Quantum Max Cut on a 4-regular graph with 11 vertices and 22 edges

On 11 qubits, hᵢⱼ = (1 − SWAPᵢⱼ)/2 projects on a singlet. Bound the top eigenvalue λ of Σ hᵢⱼ over the 22 edges 1–2, 1–5, 1–7, 1–8, 2–3, 2–4, 2–11, 3–4, 3–5, 3–9, 4–5, 4–10, 5–6, 6–7, 6–10, 6–11, 7–8, 7–9, 8–9, 8–11, 9–10, 10–11.

Bounds are rounded outwards (lower ones down, upper ones up). Percentages come from the printed bounds, and the share of λ that the matching achieves is rounded down.

Any state's score bounds λ from below. A maximum cut, {1,3,4,6,9,11} | {2,5,7,8,10}, misses 3–4, 3–9, 6–11, 7–8, and scores 18/2 as a product state. Singlets on the matching 1–8, 2–11, 3–9, 4–10, 5–6 leave 1/4 on the other edges, and score 5 + 17/4 = 9.25.

From above, a star of d edges has Σh ≤ (d+1)/2, so the positive parts of 2⟨h⟩ − 1 form a fractional matching. Its dual, yᵢ + yⱼ ≥ 1 with y = 1/2 on every vertex, gives λ ≤ (22 + 5.5)/2 = 13.75.

Squares of Hermitian operators are nonnegative, and expand by h² = h and {hᵢⱼ, hᵢₖ} = (hᵢⱼ + hᵢₖ − hⱼₖ)/2. Images are under (2 5)(6 11)(7 8).
  (5 − 2(h₁,₂ + h₁,₅ + h₁,₇ + h₁,₈))² = 25 − 10(h₁,₂ + h₁,₅ + h₁,₇ + h₁,₈) − 2(h₂,₅ + h₂,₇ + h₂,₈ + h₅,₇ + h₅,₈ + h₇,₈), weight 12
  (5 − 2(h₁,₂ + h₂,₃ + h₂,₄ + h₂,₁₁))² = 25 − 10(h₁,₂ + h₂,₃ + h₂,₄ + h₂,₁₁) − 2(h₁,₃ + h₁,₄ + h₁,₁₁ + h₃,₄ + h₃,₁₁ + h₄,₁₁), weight 13, 2 images
  (9 − 4(h₂,₃ + h₃,₄ + h₃,₅ + h₃,₉))² = 81 − 32(h₂,₃ + h₃,₄ + h₃,₅ + h₃,₉) − 8(h₂,₄ + h₂,₅ + h₂,₉ + h₄,₅ + h₄,₉ + h₅,₉), weight 3
  (7 − 3(h₂,₄ + h₃,₄ + h₄,₅ + h₄,₁₀))² = 49 − 19.5(h₂,₄ + h₃,₄ + h₄,₅ + h₄,₁₀) − 4.5(h₂,₃ + h₂,₅ + h₂,₁₀ + h₃,₅ + h₃,₁₀ + h₅,₁₀), weight 5
  (10 − 4(h₁,₇ + h₇,₈ + h₇,₉) − 5h₆,₇)² = 100 − 38(h₁,₇ + h₇,₈ + h₇,₉) − 45h₆,₇ − 10(h₁,₆ + h₆,₈ + h₆,₉) − 8(h₁,₈ + h₁,₉ + h₈,₉), weight 2, 2 images
  (5 − 2(h₃,₉ + h₇,₉ + h₈,₉ + h₉,₁₀))² = 25 − 10(h₃,₉ + h₇,₉ + h₈,₉ + h₉,₁₀) − 2(h₃,₇ + h₃,₈ + h₃,₁₀ + h₇,₈ + h₇,₁₀ + h₈,₁₀), weight 16
  (3 − 2h₄,₁₀ − (h₆,₁₀ + h₉,₁₀ + h₁₀,₁₁))² = 9 − 5h₄,₁₀ − 3(h₆,₁₀ + h₉,₁₀ + h₁₀,₁₁) − (h₄,₆ + h₄,₉ + h₄,₁₁) − 0.5(h₆,₉ + h₆,₁₁ + h₉,₁₁), weight 30
  (7 − 3h₂,₁₁ − 2(h₆,₁₁ + h₁₀,₁₁) − 4h₈,₁₁)² = 49 − 21h₂,₁₁ − 15(h₆,₁₁ + h₁₀,₁₁) − 26h₈,₁₁ − 3(h₂,₆ + h₂,₁₀) − 6h₂,₈ − 4(h₆,₈ + h₈,₁₀) − 2h₆,₁₀, weight 6, 2 images
  (3 − 2(h₁,₇ + h₁,₈ + h₇,₈))² = 9 − 6(h₁,₇ + h₁,₈ + h₇,₈), weight 7
  (3 − 2(h₆,₁₀ + h₆,₁₁ + h₁₀,₁₁))² = 9 − 6(h₆,₁₀ + h₆,₁₁ + h₁₀,₁₁), weight 10
The weighted sum is ≥ 0, with constant 12×25 + 2×13×25 + 3×81 + 5×49 + 2×2×100 + 16×25 + 30×9 + 2×6×49 + 7×9 + 10×9 = 3249. Dropping non-edges, each coefficient of −h should reach 252:
  1–2, 1–5: 12×10 + 13×10 = 250, short by 2 each
  1–7, 1–8: 12×10 + 2×38 + 2×8 + 7×6 = 254
  2–3, 3–5: 13×10 + 3×32 + 5×4.5 = 248.5, short by 3.5 each
  2–4, 4–5: 13×10 + 3×8 + 5×19.5 = 251.5, short by 0.5 each
  2–11, 5–6: 13×10 + 6×21 = 256
  3–4: 2×13×2 + 3×32 + 5×19.5 = 245.5, short by 6.5
  3–9: 3×32 + 16×10 = 256
  4–10: 5×19.5 + 30×5 = 247.5, short by 4.5
  6–7, 8–11: 2×45 + 6×26 = 246, short by 6 each
  6–10, 10–11: 30×3 + 6×2 + 6×15 + 10×6 = 252
  6–11: 30×0.5 + 2×6×15 + 10×6 = 255
  7–8: 12×2 + 2×2×38 + 16×2 + 7×6 = 250, short by 2
  7–9, 8–9: 2×38 + 2×8 + 16×10 = 252
  9–10: 16×10 + 30×3 = 250, short by 2
Since h ≤ 1, λ ≤ (3249 + 39)/252 < 13.0477.

Diagonalization certifies 11.5286 ≤ λ ≤ 11.5287. Measured from the lower end, the stars are 19% off and these squares 13%. At level k of a hierarchy, a semidefinite program finds the best sum of squares of degree-k polynomials in Paulis or swaps:
  Pauli level 1 (34 moments): λ ≤ 16.5024, 43% off
  swap level 1 (556 moments, 0.2 s): λ ≤ 12.0104, 4.2% off
  Pauli level 2 (556 moments, 0.4 s): λ ≤ 11.8294, 2.6% off

Uncertified ⟨h⟩ at swap level 1 (in brackets, the top eigenstate), for one edge of each symmetry class: 0.62 (0.61) on 1–2, 0.52 (0.54) on 1–7, 0.49 (0.29) on 2–3, 0.56 (0.63) on 2–4, 0.60 (0.64) on 2–11, 0.35 (0.34) on 3–4, 0.61 (0.49) on 3–9, 0.69 (0.60) on 4–10, 0.73 (0.72) on 6–7, 0.50 (0.52) on 6–10, 0.36 (0.22) on 6–11, 0.33 (0.16) on 7–8, 0.53 (0.57) on 7–9, 0.59 (0.64) on 9–10. The relaxation puts 17.828 on the 55 pairs within {1…11}, where a total spin ≥ 1/2 allows (11 − 1)(11 + 3)/8 = 17.5. That constraint alone gives 11.8511, closing 33% of the gap.

Total spin 11/2 scores 0. For each lower total spin S, the top eigenvalue, and its bound from swap level 1 with ⟨hS²⟩ = S(S+1)⟨h⟩ imposed:
  S = 9/2, irrep [10,1], dimension 11 − 1 = 10: 3.471; bound 3.552
  S = 7/2, irrep [9,2], dimension 55 − 11 = 44: 6.481; bound 6.728
  S = 5/2, irrep [8,3], dimension 165 − 55 = 110: 8.834; bound 9.170
  S = 3/2, irrep [7,4], dimension 330 − 165 = 165: 10.501; bound 10.868
  S = 1/2, irrep [6,5], dimension 462 − 330 = 132: 11.529; bound 11.850
Only S = 1/2 has a bound reaching λ.

By the printed squares alone, the matching achieves 9.25/13.0477 ≥ 70.8% of λ.